The first gap of a non-separable two-dimensional optical lattice, without searching the zone

An atom in the infinite continuum has H = −(∂x² + ∂y²) + V, of period 2π in each coordinate, with

V = −2 C₁ − 1.5 C₂ − C₃ + 0.4 C₄ − 0.5 C₅
C₁ = cos x
C₂ = cos y
C₃ = cos x cos y
C₄ = cos 2y
C₅ = cos x cos 2y

All quantities are dimensionless, and Eₙ(k) is the nth Bloch level. Bound Δ = min E₂(k) − max E₁(k).

Bounds are rounded outwards (lower ones down, upper ones up). Percentages and bounds on Δ come from the printed numbers.

First compare with separable potentials. For factors in [−1, 1], a product falls short of 1 by at most the sum of their shortfalls, and is at most the mean of their squares. Both bounds are exact at the origin:

−1 + cos x + cos y ≤ C₃ ≤ 1/2 + (1/4) cos 2x + (1/4) cos 2y
−1 + cos x + cos 2y ≤ C₅ ≤ 1/2 + (1/4) cos 2x + (1/4) cos 4y
V ≥ V₋ = −0.75 − 2 cos x − 0.375 cos 2x − 1.5 cos y + 0.15 cos 2y − 0.125 cos 4y
V ≤ V₊ = 1.5 − 3.5 cos x − 2.5 cos y − 0.1 cos 2y

Their bands are sums of one-dimensional bands, whose edges are periodic or antiperiodic levels. Leaving out the constants:

axis | V₋: band 1 starts above | V₋: band 2 starts above | V₊: band 1 ends below
x | −1.204 | 0.710 | −2.242
y | −0.673 | 0.579 | −1.485

So E₁ ≤ 1.5 − 2.242 − 1.485 = −2.227 and, exciting along y, E₂ ≥ −0.75 − 1.204 + 0.579 = −1.375. That proves Δ ≥ 0.852.

Next put walls at x, y = ±π. Every Bloch state is allowed by free (Neumann) walls, and every state within hard (Dirichlet) walls obeys any Bloch condition. So at all k, E₂ is at least the second free level N₂, and E₁ at most the first hard level D₁. The box's states separate by parity. Term by term V ≥ −(2×1 + 1.5×1 + 1×1 + 0.4×1 + 0.5×1) = −5.4, and subdividing the cell proves V ≥ v = −4.61.

The factor cosⁿ(x/2) vanishes on the walls, and has ⟨−∂x²⟩ = n²/(8n − 4) and ⟨cos hx⟩ = n!²/[(n − h)!(n + h)!]. The product with n = 4 and 3 has kinetic energy 4/7 + 9/20, and ⟨C₁⟩ = 4/5, ⟨C₂⟩ = 3/4, ⟨C₃⟩ = 3/5, ⟨C₄⟩ = 3/10 and ⟨C₅⟩ = 6/25. So D₁ ≤ −2.303, which with the bound from V₋ gives Δ ≥ 0.928.

N₂ is the least of the second all-even free level and the other parities' lowest ones.

In large bases of sines and cosines, Ritz's method and a Schur complement, with V ≥ −4.61 on the omitted functions, give:

walls | first function | its energy | lowest level | second level
free | 1 | 0 | [−2.343, −2.342] | [0.664, 0.665]
free | sin(y/2) | 1 | [−0.55693, −0.55692] | –
free | sin(x/2) | 1.25 | [−0.260, −0.259] | –
free | sin(x/2) sin(y/2) | 2 | [1.061, 1.062] | –
hard | cos(x/2) cos(y/2) | −1.5 | [−2.33749, −2.33748] | –

So N₂ ≥ −0.55693, from the sin(y/2) level, D₁ ≤ −2.33748, and Δ ≥ 1.78055. Conversely, E₂ ≤ −0.55692 at k = (0, 1/2) and E₁ ≥ −2.33749 at (1/2, 1/2), so Δ ≤ 1.78057. Reflected in the walls, a box's states are Bloch states, and here the walls lose nothing within the precision. Smaller bases, with at least one function for each level, fall short of that upper bound on Δ as follows.

kinetic energy up to | free functions | N₂ ≥ | D₁ ≤ | Δ ≥ | relative shortfall | time
1 | 6 | −3.65 | −1.49 | −2.16 | 221% | 28 ms
2.5 | 13 | −2.29 | −2.19 | −0.10 | 106% | 22 ms
5 | 22 | −0.72 | −2.28 | 1.56 | 12% | 31 ms
10 | 39 | −0.5628 | −2.3356 | 1.7728 | 0.44% | 23 ms
20 | 71 | −0.55694 | −2.33747 | 1.78053 | 0.0022% | 23 ms

Moving one pair of walls to 0 and 2π gives N₂ ≥ −2.342 and D₁ ≤ −0.249 for x; N₂ ≥ −2.34 and D₁ ≤ −0.55 for y. Each of these fails to separate the bands.